Local energies of the spin-(1, ½) Heisenberg chain with a field along z

Each cell n ∈ ℤ has spins aₙ and bₙ of lengths 1 and ½ (ħ = 1), and

H = Σₙ [aₙ·bₙ + bₙ·aₙ₊₁ − aᶻₙ − bᶻₙ].

Bound the ground-state energy per cell, e, by Barta's inequality with Jastrow functions.

Bounds are rounded outwards (lower ones down, upper ones and ⟨H⟩ up), but a fraction's decimal after ≈ is rounded to the nearest. Gaps come from the printed bounds.

Turning every aₙ by π about z leaves no positive off-diagonal element. The ground state is then nonnegative, so for any ψ > 0, e is an average of the local energy Hψ/ψ per cell over configurations, and at least its minimum. For spins of length s and z component m, put ψ = φ Π √binomial(2s, s + m). A step from m to m ± 1 then contributes s ∓ m in place of a square root. A pattern lists the sites in the order a₁, b₁, a₂, … and repeats. In patterns, +, 0 and − are m = 1, 0 and −1.

For φ = 1 the local energy is −0.5 on +↑, −3.5 on +↓, −1.5 on 0↑, −2.5 on −↑ and −2 on +↑+↓, and a search of all patterns finds nothing lower than −3.5.

For φ = Πₙ u^(bᶻₙ) v^((aᶻₙ)²), lowering aᶻₙ and raising bᶻₙ multiplies φ by u v^(−2aᶻₙ + 1); lowering bᶻₙ and raising aᶻₙ₊₁, by u⁻¹ v^(2aᶻₙ₊₁ + 1) (with the values before the move).

pattern | local energy | at u = 3/4, v = 3/2
+↑ | −0.5 | −0.5000
+↓ | −1.5 − 2uv⁻¹ | −2.5000
0↑ | −0.5 − u⁻¹v | −2.5000
0↓ | 0.5 − uv | −0.6250
0↑−↑ | −0.5 − u⁻¹v⁻¹ − 0.5u⁻¹v | −2.3889

Each piece of the local energy depends on at most two consecutive spins, so a configuration is a path through overlapping words, and the lowest is a cycle. The table shows a few, including the lowest from a search of them all, the pattern +↓, so e ≥ −2.5.

For φ = Πₙ u^(bᶻₙ) v^((aᶻₙ)²) w^(2 (aᶻₙbᶻₙ + bᶻₙaᶻₙ₊₁)), lowering aᶻₙ and raising bᶻₙ multiplies φ by u v^(−2aᶻₙ + 1) w^(−2bᶻₙ₋₁ + 2aᶻₙ + 2aᶻₙ₊₁ − 1); lowering bᶻₙ and raising aᶻₙ₊₁, by u⁻¹ v^(2aᶻₙ₊₁ + 1) w^(−2aᶻₙ − 2aᶻₙ₊₁ + 2bᶻₙ₊₁ − 1).

pattern | local energy | at u = 7/10, v = 16/15, w = 11/14
+↑ | −0.5 | −0.5000
+↓ | −1.5 − 2uv⁻¹w⁴ | −2.0002
0↑ | −0.5 − u⁻¹v | −2.0238
0↓ | 0.5 − uv | −0.2467
+↑0↓ | −0.5 − 0.25(u⁻¹vw⁻⁴ + uv) − 0.5uv⁻¹ | −2.0144
+↑−↑+↓ | −5/6 − (2/3)(u⁻¹v⁻¹ + uv⁻¹w²) | −1.9963

With words of four spins, the search finds no cycle below the pattern 0↑, so e ≥ −85/42 ≈ −2.0238.

A matrix-product state of bond dimension 32 gives e ≤ −1.9540. Each row below optimizes one factor for every product of z components of its type, but for the conserved total, whose factor affects only ⟨H⟩ and is tuned for that. Distances count places in the order above. The factors printed above were simplified, so a row of the same type can do better. A gap is the distance to −1.9540 as a fraction of |e| ≈ 1.9540.

products | factors | e ≥ | gap | some lowest patterns | ⟨H⟩ in ψ | time without ⟨H⟩
one site | 2 | −2.5 | 28% | +↓, 0↑ | −1.335 | 0.01 s
pairs, distance ≤ 1 | 4 | −2.006 | 2.7% | +↓, 0↑, +↑0↓ | −1.687 | 0.02 s
pairs, distance ≤ 2 | 6 | −2.002 | 2.5% | +↓, 0↑, +↑0↓ | −1.714 | 0.02 s
pairs, distance ≤ 3 | 8 | −1.990 | 1.8% | +↓, 0↑, +↑0↓+↓ | −1.721 | 0.06 s
pairs, distance ≤ 4 | 10 | −1.989 | 1.8% | +↓, 0↑, +↑0↓+↓ | −1.736 | 0.2 s
degree ≤ 4, distance ≤ 1 | 6 | −2.006 | 2.7% | +↓, 0↑, +↑0↓ | −1.645 | 0.02 s
degree ≤ 4, distance ≤ 2 | 16 | −2.00001 | 2.4% | +↓, 0↑, +↑0↓ | −1.749 | 0.09 s

So local energies and that state give −1.989 ≤ e ≤ −1.9540. The lower bound comes from the optimized factors of the row “pairs, distance ≤ 4”, by a separate certificate that is not printed. For comparison, locally translation-invariant density matrices on seven spins give e ≥ −1.9561 (2 s), a gap of 0.0021, which is 17 times narrower than the 0.0350 of local energies. Altogether, with those density matrices, −1.9561 ≤ e ≤ −1.9540.